Free energy of a three-state model with exclusions on the square lattice

Each site of the infinite square lattice is in one of the states a, b, c. Nearest neighbours may not form the pair bc, in either order. The states have activities (1, 3, 3). Bound κ = lim Z^(1/N), where Z sums these weights on a rectangle of N sites with free boundaries. The free energy per site is −kT ln κ.

Bounds are rounded outwards (lower ones down, upper ones up), and the gaps between them come from the printed numbers.

Let λₙ and μₙ be the growth factors of Z per row on an open strip and on a cylinder, with rows of n sites. Building Z column by column instead uses a matrix S that is symmetric, because the weights are mirror symmetric. Rayleigh's principle for S, with half of a strip as trial vector, gives κ^(n−m) ≥ λₙ/λₘ for odd m < n, and tr Sⁿ gives κⁿ ≤ μₙ for even n (Calkin–Wilf).

Each growth factor is the top eigenvalue of a transfer matrix T. Rows equivalent under spatial symmetry or exchanging b with c form one class. Entry (i, j) sums the weights of all rows of class j that can follow one of class i. Rows that are forbidden, or that nothing can follow, are left out.

Strip of 1, on a, b: T = [1 6; 1 3], so λ₁ = 2 + √7 ≈ 4.6458.
Strip of 2, on aa, ab, bb: T = [1 12 18; 1 9 9; 1 6 9] has the characteristic factor x³ − 19x² + 15x + 27, so λ₂ ≈ 18.088. Closing it changes nothing, so μ₂ = λ₂.
Strip of 3, on aaa, aab, aba, abb, bab, bac, bbb: T = [1 12 6 36 18 18 54; 1 9 6 27 9 9 27; 1 12 3 18 18 18 27; 1 9 3 18 9 9 27; 1 6 6 18 9 0 27; 1 6 6 18 0 9 0; 1 6 3 18 9 0 27] maps (30, 19, 20, 16, 15, 9, 14) to (2142, 1347, 1416, 1143, 1065, 633, 1005), so 633/9 ≤ λ₃ ≤ 1005/14. Numerically, λ₃ ≈ 71.331.
Cylinder of 3, on aaa, aab, abb, bbb: T = [1 18 54 54; 1 15 36 27; 1 12 27 27; 1 9 27 27] maps (41, 26, 22, 21) to (2831, 1790, 1514, 1436), so 1436/21 ≤ μ₃ ≤ 2831/41. Numerically, μ₃ ≈ 68.667.
Strip of 4, on aaaa, aaab, aaba, aabb, abab, abac, abba, abbb, baab, baac, babb, bacc, bbbb: T = [1 12 12 36 36 36 18 108 18 18 108 108 162; 1 9 12 27 27 27 18 81 9 9 54 54 81; 1 12 9 27 27 27 9 54 18 18 81 81 81; 1 9 9 27 18 18 9 54 9 9 54 54 81; 1 9 9 18 27 18 9 54 9 9 54 27 81; 1 9 9 18 18 27 9 27 9 9 27 54 0; 1 12 6 18 18 18 9 54 18 18 54 54 81; 1 9 6 18 18 9 9 54 9 9 54 27 81; 1 6 12 18 18 18 18 54 9 0 54 0 81; 1 6 12 18 18 18 18 54 0 9 0 54 0; 1 6 9 18 18 9 9 54 9 0 54 0 81; 1 6 9 18 9 18 9 27 0 9 0 54 0; 1 6 6 18 18 0 9 54 9 0 54 0 81] maps (35, 22, 23, 19, 18, 11, 19, 17, 17, 11, 16, 8, 15) to (10007, 6287, 6554, 5327, 5102, 3149, 5405, 4772, 4799, 3098, 4460, 2237, 4292), so 4460/16 ≤ λ₄ ≤ 3149/11. Numerically, λ₄ ≈ 282.54.
Cylinder of 4, on aaaa, aaab, aabb, abab, abac, abbb, bbbb: T = [1 24 72 36 36 216 162; 1 21 54 27 27 135 81; 1 18 45 18 18 108 81; 1 18 36 27 18 108 81; 1 18 36 18 27 54 0; 1 15 36 18 9 108 81; 1 12 36 18 0 108 81] maps (40, 25, 21, 21, 11, 20, 19) to (10702, 6802, 5710, 5710, 3001, 5347, 5173), so 5347/20 ≤ μ₄ ≤ 3001/11. Numerically, μ₄ ≈ 270.18.

Each eigenvalue lies between a Rayleigh quotient and the largest ratio (Tv)ᵢ/vᵢ of a positive vector (Collatz–Wielandt), and what follows uses those enclosures unrounded, or the exact values. The table takes the best m, and gives the least gap so far in ln κ over the estimated entropy, Δ ≈ 0.59 per site.
n | m | κ ≥ | κ ≤ | gap/Δ | time
2 | 1 | 3.8934 | 4.2531 | 15% | <0.01 s
3 | 1 | 3.9184 | – | 14% | <0.01 s
4 | 3 | 3.9609 | 4.0543 | 4.0% | <0.01 s
5 | 3 | 3.9674 | – | 3.7% | <0.01 s
6 | 5 | 3.9835 | 4.0273 | 1.9% | <0.01 s
7 | 5 | 3.9872 | – | 1.7% | <0.01 s
8 | 7 | 3.9966 | 4.0200 | 0.99% | 0.08 s
9 | 7 | 3.9988 | – | 0.90% | 0.06 s
10 | 9 | 4.0045 | 4.0176 | 0.55% | 0.8 s
11 | 9 | 4.0058 | – | 0.50% | 0.7 s
12 | 11 | 4.00928 | 4.01661 | 0.31% | 9 s

The trial vector may also weight the states a, b, c along each side of the strip: (3, 1, 3) lifts √(λ₃/λ₁) from 3.91841 to 4.01565, and (1, 1, 0) lifts √(λ₅/λ₃) from 3.9674 to 4.0150.

Altogether 4.01565 ≤ κ ≤ 4.01661, so 1.39019 ≤ ln κ ≤ 1.39044. With all weights raised to the powers 1 ∓ 0.1, μ₁₂ gives κ ≤ 3.71052 and κ ≤ 4.36072. As ln κ is convex in that power, chords to κ ≥ 4.01565 bound its slope, the mean log weight per site: 0.790 ≤ ⟨ln w⟩ ≤ 0.825. So the entropy has 0.565 ≤ ln κ − ⟨ln w⟩ ≤ 0.601.